Searching for the best lower bound from a fixed number of operators: one N–H σ bond and one N–O σ bond of methoxyamine with its C–O–N–H7 dihedral at 150°

Methoxyamine (CH₅NO, SMILES CON), turned about its O–N bond so that the dihedral C–O–N–H7 is 150° (from 123°). Bond lengths in Å: O–N 1.43; N–H8 1.02. We keep 4 electrons in 4 atom-centred combinations of RHF/cc-pVDZ orbitals, and freeze the other 22. They are 1 = sp(O→N), 2 = sp(N→O), 3 = sp(N→H8), 4 = s(H8).

Let a_p and b_p remove an up and a down electron from orbital p, and E_pq = a_p†a_q + b_p†b_q. Then H = Σ h_pq E_pq + ½ Σ (pq|rs) (E_pq E_rs − δ_qr E_ps) is defined by these rounded integrals, with h_pq = h_qp and (pq|rs) = (qp|rs) = (rs|pq). Any others are set to zero. That can drop small repulsion integrals, apart from their mean field, which we add to h. With that and the rounding, this H is only a model of the active space. Energies are in millihartree.
h11 = −1973, h22 = −2202, h33 = −2310, h44 = −1608, h12 = −423, h13 = −77, h14 = −24, h23 = −186, h24 = −41, h34 = −454
(11|11) = 985, (11|22) = 511, (11|33) = 394, (11|44) = 277, (22|22) = 864, (22|33) = 740, (22|44) = 403, (33|33) = 951, (33|44) = 531, (44|44) = 789
(12|12) = 15, (13|13) = 2, (23|23) = 72, (24|24) = 6, (34|34) = 18
(11|12) = 6, (11|13) = −12, (11|14) = −8, (11|23) = 35, (11|24) = 15, (11|34) = −4, (22|12) = 15, (22|13) = 6, (22|14) = −2, (22|23) = 32, (22|24) = 21, (22|34) = −19, (33|12) = −9, (33|13) = 8, (33|23) = 20, (33|24) = 8, (33|34) = 7, (44|13) = 6, (44|23) = 11, (44|24) = −14, (44|34) = 37
(12|23) = 9, (13|23) = −5, (23|24) = −2, (23|34) = 5, (24|34) = −3

E₀ is the lowest energy of this finite-basis H for 4 electrons with total spin 0. ⟨H⟩ is linear in the moments γ_pq = ⟨E_pq⟩ and Γ(pq|rs) = ⟨E_pq E_rs⟩ − δ_qr γ_ps, the spin-free one- and two-electron reduced density matrices (RDMs). As H is real, we can take the state to be real, with γ_pq = γ_qp and Γ(pq|rs) = Γ(rs|pq) = Γ(qp|sr). Minimizing ⟨H⟩ over all values of the moments that meet a chosen set of necessary conditions is a semidefinite program, and gives a lower bound (the variational 2-RDM method, or bootstrap).

Our operators are the excitations E_pq, the triplet excitations M_pq = √6 b_p†a_q, the singlet pairs S_pq = b_q a_p + b_p a_q, the triplet pairs T_pq = √6 a_q a_p, the hole pairs S† and T†, and c_p = √2 a_p and c†. The square roots only clear fractions. Averaging a state over all directions of its spin leaves γ and Γ unchanged, so we always do so, for trial states too. Then γ and Γ determine the averages of our operators' products. Normal ordering gives
⟨E_pq†E_rs⟩ = δ_pr γ_qs + Γ(qp|rs)
⟨M_pq†M_rs⟩ = 3δ_pr γ_qs − Γ(qp|rs) − 2Γ(qs|rp)
⟨S_pq†S_rs⟩ = Γ(pr|qs) + Γ(ps|qr)
⟨c_p†c_q⟩ = γ_pq
For holes, replace γ_pq by 2δ_pq − γ_pq, and add 2δ_pq w_rs + 2δ_rs w_pq − δ_ps w_rq − δ_rq w_ps to each Γ(pq|rs), where w = δ − γ.

The N-representability conditions that we impose are:
- Sum rules, two for the number of electrons and one for the total spin: R = Σ γ_pp − 4, R_pq = Σ_r Γ(pq|rr) − 3γ_pq and V_pq = Σ_r Γ(pr|rq) are zero.
- Box bounds: 0 ≤ γ_pp ≤ 2, 0 ≤ Γ(pp|qq) ≤ 4, and any other γ is within ±1 and Γ within ±2.
- ⟨A†A⟩ ≥ 0 for each single operator A above.
- The square O†O has ⟨O†O⟩ ≥ 0 for every real combination O of the operators in a chosen basis, so that their moment matrix ⟨A†B⟩ is positive semidefinite. It has a block for each type of operator, and the constant 1 counts as type E. Complete blocks give the P (S, T), Q (S†, T†) and G (E, M) conditions.

This H is small enough to diagonalize, so we do that first. To make a trial state, we take the main kets of the exact lowest state, and optimize and round their amplitudes. This trial state, which we don't normalize, gives an upper bound. In its kets, pq creates the singlet pair a_p†b_q† + a_q†b_p†, and pp creates a_p†b_p†.
ψ = 100|12 33⟩ + 99|11 33⟩ + 97|12 34⟩ + 86|11 34⟩ + 65|22 34⟩ + 63|22 33⟩ + 62|12 44⟩ + 51|11 44⟩ + 47|22 44⟩ − 11|14 33⟩ − 7|24 33⟩ + 5|13 44⟩ − 4|11 22⟩ + 4|23 44⟩ − 3|13 22⟩ − 3|14 22⟩ + 3|14 23⟩
Its energy is U ≈ −6696.529, and its correlation energy, counted from the determinant of its most occupied natural orbitals, is 43. The orbitals hold 1.12, 0.88, 1.20 and 0.80 electrons. By the gap we mean U minus the lower bound, and by a gain or loss a rise or fall of the lower bound. We also solve with complete blocks beforehand, and use that bound and E₀ to judge our progress and decide when to stop.

We start with the operators that act only within orbitals {3, 4}:
Block E: 1, E33, E34, E43, E44
Block M: M33, M34, M43, M44
Block S: S33, S34, S44
Block S†: S33†, S34†, S44†
Block T: T34
Block T†: T34†
Block c: c3, c4
Block c†: c3†, c4†
The bound is then −8288.

We may add 11 operators, and want the smallest gap. We first choose them greedily. At each step we look for single operators or small groups that would rule out the current minimizer, and shortlist them, mainly by cheap estimates that use ψ. We try each candidate by solving again, and keep the one that raises the bound most per operator. Those that we show or work through are picked afterwards: the winner, and a sample that favours large gains and violations. Choices are made before rounding, and ties or very near ties are broken arbitrarily. Gains, losses and computed bounds follow from the rounded gaps, so a very small gain or loss shows as zero. Moments, matrix entries, weights and other diagnostics are each rounded from unrounded values, so they can disagree in the last digits, or show as zero when small. Numbers are computed in floating point unless they are called proved. Proved bounds are rounded outwards, and the windows between them come from the printed numbers, as do percentages. By the minimizer we mean the optimal moments, taken near their analytic centre if they aren't unique.

The dual solution is a certificate: it writes ⟨H⟩ as the bound plus nonnegative terms, such as weighted squares. A term's slack is its value in ψ, so the slacks add up to the gap and show where the bound, or ψ, falls short. In a tight certificate, an operator's square can therefore have a large weight only if the operator nearly annihilates ψ. A certificate's split into squares isn't unique, so squares that we quote in different places can come from different splits.

Step 1. The gap is 1591. We try 51 candidates, and show 15.
Slack in each block or other part of the certificate, leaving out any that rounds to zero: box bounds 1316, single operators 255, E 8, M 4, S 4, S† 4.
(a) The minimizer has γ23 = 1 (0.05 in ψ; coefficient −372 in ⟨H⟩, counting every term with this moment), γ22 = 1, γ24 = 0, γ33 = 1.04, γ34 = 0.98 and γ44 = 0.96. For O = c3† + 0.7 c2† + 0.7 c4†,
⟨O†O⟩ = [2 − γ33] + 0.49[2 − γ22] + 0.49[2 − γ44] − 1.4γ23 − 1.4γ34 − 0.98γ24 = 0.96 + 0.49 + 0.51 − 1.40 − 1.37 + 0.00 = −0.81, against 0.56 in ψ.
Adding c2† would constrain γ23, whose box-bound term has slack 154. It gains 34.
(b) The minimizer has Γ(24|34) = 2 (−0.01 in ψ; coefficient −6 in ⟨H⟩), Γ(22|44) = 1.92, Γ(24|42) = −0.96, Γ(33|44) = 0.59 and Γ(34|43) = 0.59. For O = M24 + 0.9 M43,
⟨O†O⟩ = [3γ44 − 2Γ(22|44) − Γ(24|42)] + 0.81[3γ33 − 2Γ(33|44) − Γ(34|43)] − 5.4Γ(24|34) = 0.00 + 1.09 − 10.80 = −9.71, against 2.9 in ψ.
Adding M24 would constrain Γ(24|44), Γ(23|44), Γ(24|33), Γ(23|34) and Γ(24|34), whose box-bound terms have slack 119 + 94 + 23 + 12 + 12 = 260. It gains 195.
(c) The minimizer has Γ(23|33) = 2 (0.03 in ψ; coefficient 40 in ⟨H⟩) and Γ(23|34) = −2 (0.06 in ψ; coefficient 10 in ⟨H⟩). For A = E32, B = E33 and C = E34,
⟨A†A⟩ = γ22 + Γ(23|32) = 0.96
⟨A†B⟩ = γ23 + Γ(23|33) = 3, ⟨B†B⟩ = γ33 + Γ(33|33) = 1.48
⟨A†C⟩ = γ24 + Γ(23|34) = −2, ⟨B†C⟩ = γ34 + Γ(33|34) = 1.49, ⟨C†C⟩ = γ44 + Γ(34|43) = 1.56
So O = A − 0.9B + 0.7C has ⟨O†O⟩ = −7.2, against 0.44 in ψ.
Adding E32 would constrain γ23, Γ(23|44), Γ(23|33), Γ(23|43) and Γ(23|34), whose box-bound terms have slack 154 + 94 + 47 + 20 + 12 = 327. It gains 154.
Gains from other candidates: E11 → 171; E13, E23 and E32 → 513; E23, E31 and E32 → 534; E42 → 168; M12 → 72; M31 → 12; M42 → 75; S24 → 126; S12† → 14; c2 → 7; c1† → 106; c1† and c2† → 270.
We keep M24, which moves an electron from s(H8) to sp(N→O) and flips its spin.

In tables, O combines the new operators, and perhaps some already in the basis, so that its square has a negative average at the minimizer.

Step 2. The gap is 1396. We try 51 candidates, and show 10.
Terms with most slack, taking at most one from each block: 162(1 − γ23) has 154; 72(2 + Γ(23|23)) has 144; the square of M24 + 0.13 M34 + 0.13 M44 + … with weight 90 has 117.
The off-diagonal moments that lower the minimizer's energy most, relative to ψ, are γ23 = 1 (0.05 in ψ; coefficient −372 in ⟨H⟩), γ13 = 1 (0.03 in ψ; coefficient −154 in ⟨H⟩) and Γ(23|23) = −2 (−0.01 in ψ; coefficient 72 in ⟨H⟩).
The minimizer has Γ(23|24) = 2 (−0.01 in ψ; coefficient −4 in ⟨H⟩), γ22 = 1, γ44 = 0.96, Γ(22|33) = 0.08, Γ(22|44) = 1.92, Γ(23|32) = −0.04 and Γ(24|42) = −0.96. For O = M24 + 0.8 M32,
⟨O†O⟩ = [3γ44 − 2Γ(22|44) − Γ(24|42)] + 0.64[3γ22 − 2Γ(22|33) − Γ(23|32)] − 4.8Γ(23|24) = 0.00 + 1.84 − 9.60 = −7.76, against 2.0 in ψ.
Adding M32 would constrain γ23, Γ(23|33), Γ(24|43), Γ(23|43) and 2 more, whose box-bound terms have slack 154 + 53 + 41 + 20 + 27 = 295. It gains 45. The new minimizer satisfies this square mainly by moving Γ(23|24) from 2 to 0.01.
Other candidates:
add | O | ⟨O†O⟩ | in ψ | gain
E11 | E11 − 0.9 E33 | −1.4 | 0.66 | 163
E11, E23, E32 | E32 + 0.9 E11 + 0.9 E23 − 0.9 E33 | −18 | 1.4 | 595
E23, E31, E32 | E31 − 0.9 E32 − 0.7 E23 | −9.5 | 0.35 | 517
M23 | M23 − 0.9 M34 + 0.8 M33 | −17 | 2.1 | 124
M42 | M24 − M42 | −12 | 2.8 | 193
S13 | S13 + S33 | −6.1 | 2.1 | 6
S23 | S23 − 0.9 S33 | −6.4 | 1.4 | 71
S11† | S11† + 0.9 S33† | −6.6 | 0.92 | 4
c1† | c1† + c3† + c4† | −3.0 | 1.0 | 107
We keep E11, E23 and E32. The new certificate has E11 in the square of E11 + 0.46 E44 + 0.22 E34 − 1.46 + …, with weight 237.

Steps 3 to 9, showing only what we keep:
step | gap | add | O | ⟨O†O⟩ | in ψ | gain
3 | 801 | E12 | E12 + E23 + E32 | −5.7 | 2.6 | 170
4 | 631 | E21 | E12 + E21 − E33 | −5.2 | 1.2 | 201
5 | 430 | E13 | E13 − 0.8 E11 + 0.6 E33 | −6.8 | 0.87 | 149
6 | 281.2 | E31 | E13 + E31 | −3.2 | 1.0 | 122.3
7 | 158.9 | E14 | E14 − 0.8 E11 | −2.8 | 1.5 | 64.9
8 | 94.0 | E24 | E24 − E32 | −3.2 | 0.82 | 32.9
9 | 61.1 | E42 | E24 + E42 | −2.9 | 1.0 | 20.3

With 11 operators added, the bound is −6737.3 and the gap is 40.8.

Later choices can make earlier ones redundant, so we next try swaps. We take out each of the added operators in turn, try up to 20 likely others in its place, and list the best of them. For up to seven rounds we make the best swap, unless it gains very little. After the first round, a table may show only the best swap and a random sample of the others.

Swap 1. The gap is 40.8.
Slack by part: E 39.9, M 0.9.
Terms with most slack: the square of E11 + 0.45 E44 + 0.37 E21 − 1.98 + … with weight 560 has 17.
take out | gap without it | put in | gap then
E11 | 355 | E22 | 40.8
E12 | 234.5 | E41 | 220.9
E13 | 95.3 | M31 | 48.3
E14 | 82.2 | M41 | 43.9
E21 | 207.2 | M13 | 200.1
E23 | 221.5 | S22 | 87.5
E24 | 68.1 | E41 | 54.3
E31 | 50.0 | S22† | 46.1
E32 | 205.8 | S22† | 62.6
E42 | 61.1 | S22† | 44.4
M24 | 40.8 | S22† | 37.7
Without M24, the minimizer has Γ(23|23) = −0.09 (−0.01 in ψ; coefficient 72 in ⟨H⟩) and Γ(33|33) = 0.608 (0.641 in ψ). For A = S33†, B = S34† and C = S22†,
⟨A†A⟩ = 4 − 4γ33 + 2Γ(33|33) = 0.442
⟨A†B⟩ = −2γ34 + 2Γ(33|34) = −0.713, ⟨B†B⟩ = 2 − γ33 − γ44 + Γ(33|44) + Γ(34|43) = 1.17
⟨A†C⟩ = 2Γ(23|23) = −0.18, ⟨B†C⟩ = 2Γ(23|24) = −0.07, ⟨C†C⟩ = 4 − 4γ22 + 2Γ(22|22) = 0.81
So O = A + 0.6B + 0.3C has ⟨O†O⟩ = −0.053, against 0.086 in ψ.
We swap M24 for S22†.

Swap 2. The gap is 37.7.
Off the diagonal, the energy is lowered most by Γ(23|32) = −0.60 (−0.53 in ψ; coefficient 72 in ⟨H⟩), Γ(12|12) = 0.09 (0.37 in ψ; coefficient 15 in ⟨H⟩), γ13 = 0.051 (0.033 in ψ; coefficient −154 in ⟨H⟩) and Γ(23|23) = −0.034 (−0.006 in ψ; coefficient 72 in ⟨H⟩).
take out | gap without it | put in | gap then
E11 | 348 | E22 | 37.7
E12 | 231.7 | S12† | 116.9
E13 | 92.7 | M31 | 45.5
E14 | 80.9 | M41 | 42.5
E21 | 204.9 | S11† | 174.6
E23 | 106.2 | E41 | 55.4
E24 | 65.3 | E41 | 44.0
E31 | 46.2 | S11† | 42.6
E32 | 68.0 | E41 | 52.6
E42 | 48.6 | E41 | 43.3
S22† | 40.8 | S12† | 38.7
These swaps would gain very little, if anything, so we stop.

A greedy search favours the blocks that it has already opened. So for each block that lacks more than 4 operators at the start, we also try filling it first, and using the others only once it stops gaining. In both stages we undo any last steps that gain little per operator. These are the operators picked, with the gap after each:
Block E first: E23 and E32 → 1210; E11 → 978; E42 → 788; E12 → 618; E21 → 412; E13 → 254.7; E24 → 138.3; E14 → 50.0; E31 → 40.8; E41 → 39.8.
Block M first: M24 → 1396; M42 → 1203; M23 → 1067; M32 → 874; M12 → 773; M11, M21 and M22 → 331; M31 → 193.9; M13 → 88.2; M14 → 49.6.
Block S first: S22 → 1430; S24 → 1291; S13 and S23 → 1113; S11 → 1010; S14 → 870; S12 → 651; E24 → 466; c1† and c2† → 255.8; E11 → 170.0.
Block S† first: S22† → 1440; S24† → 1339; S12† → 1278; S11† → 1199; S13† → 1104; S14† → 954; S23† → 370; E24 → 247.5; E11 → 159.3; E31 → 109.6; E32 → 75.3.
Block T first: T12, T14 and T23 → 1433; T24 → 1401; T13 → 1109; S24† → 880; S22† → 700; S23† → 598; S12† → 493; M31 → 414; S11† → 348.
Block T† first: T12†, T14† and T23† → 1433; T13† → 1401; T24† → 1109; S24† → 880; S22† → 700; S23† → 598; S12† → 493; M31 → 414; S11† → 348.
We also try a beam search, with a tighter shortlist. It extends each basis by only its most promising candidates, and keeps the best four such bases of each size, counting those with equal gaps as one. It picks these, with the gap after each: E11 → 1420; E23 and E32 → 978; E24 → 799; E12 and E21 → 422; E13 → 265.3; E14 → 100.8; E42 → 50.0; S11† → 46.4; S12† → 29.70.

We can also work downwards, by completing blocks and then repeatedly dropping the new operators that the certificate needs least, until few enough are left:
blocks completed | new operators | gap with them all | left after pruning | gap
E | 12 | 39.8 | E12, E13, E14, E21, E22, E23, E24, E31, E32, E41, E42 | 39.8
all | 52 | 1.234 | E12, E21, E22, E31, E32, E41, M11, M12, M21, M31, S22 | 272.5
We also try completing block M, but even that doesn't beat the greedy choice, so we don't prune it.

The best choice that we kept is E11, E12, E13, E14, E21, E23, E24, E32, E42, S11† and S12†, with a gap of 29.70 against the greedy 40.8. It has 9 operators in common with the greedy choice.

Completing every block, which gives all of P, Q and G, would leave a gap of 1.234. Adding the T1 and T2 conditions as well, ⟨O†O + OO†⟩ ≥ 0 for every cubic O, would leave 0.139.

For a proof in whole numbers, we take the conditions that we chose, and leave out operators or split blocks wherever that loses little. We then search for whole numbers near their sum-of-squares certificate for 2⟨H⟩, by lattice reduction and simulated annealing. Each Gram matrix Z below is given by its lower triangle. It is positive semidefinite, since in Gaussian elimination no pivot is negative, and a zero pivot has only zeros beside it, and so Σ Z_AB ⟨A†B⟩ ≥ 0.

1: 4780
E44: −2288 1264
E33: −1577 587 797
E11: −1234 563 343 689
E12: 576 −223 −204 −432 310
E24: 47 −32 −5 2 −15 246
E34: −302 304 −137 72 16 6 243
E23: −259 61 74 48 2 −135 19 230
E14: −82 36 4 20 −2 117 46 0 178
E32: 196 −110 −98 −49 65 −31 −14 72 17 167
E13: −127 0 50 10 7 0 0 107 −26 24 127
E43: 186 −205 67 −42 −13 14 −124 22 0 −9 32 93
E42: 45 −38 −19 −12 30 6 −20 27 12 105 17 −5 74
E21: −139 76 39 6 15 2 13 −1 0 16 0 −16 15 14
Pivots: 4780, 169, 110, 289, 7.4, 238, 1.8, 28, 17, 13, 0.29, 0.10, 0.20, 0.05

M33: 215
M44: 109 56
M43: 106 53 53
Pivots: 215, 0.74, 0

S11†: 340
S33†: 1 218
S34†: 0 207 202
S12†: 204 −17 −17 124
S44†: 0 71 73 −6 29
Pivots: 340, 218, 5.4, 0.16, 0.15

Sum rules: −1417 R − 240 R11 + 294 R12 + 24 R13 − 8 R14 + 1138 R22 + 142 R23 + 80 R24 + 342 R33 − 76 R34 − 332 R44 − 144 V11 − 234 V12 − 92 V13 − 64 V14 − 274 V22 − 14 V23 + 4 V24 + 21 V33 + 52 V34 − 34 V44
Subtract the averages of all these from 2⟨H⟩. For example, these coefficients of 2⟨H⟩ split as follows:
γ12: −1692 = 10 (E) − 816 (S†) − 882 (sum rules) − 4 (remainder)
γ23: −744 = −318 (E) − 426 (sum rules)
γ34: −1816 = −1238 (E) + 318 (M) − 1120 (S†) + 228 (sum rules) − 4 (remainder)
Γ(12|22): 60 = 60 (sum rules)
Γ(12|33): −36 = −330 (E) + 294 (sum rules)
Γ(22|34): −76 = −76 (sum rules)
Γ(23|32): 144 = 397 (E) − 253 (sum rules)
Γ(34|44): 148 = 198 (E) − 318 (M) + 292 (S†) − 24 (sum rules)
The remainder is −13448 − 4γ12 − 4γ34 + Γ(44|44), which by the box bounds is at least −13456.
So E₀ ≥ −13456/2. The computed bound was −6726.23, so this shorter proof gives up 1.77.

With the trial state, we have proved −6728.0 ≤ E₀ ≤ −6696.5, a window of 31.5, or 73% of ψ's correlation energy. Our earlier diagonalization gave E₀ ≈ −6696.7, so the lower bound is off by 31.3 and the upper by 0.2.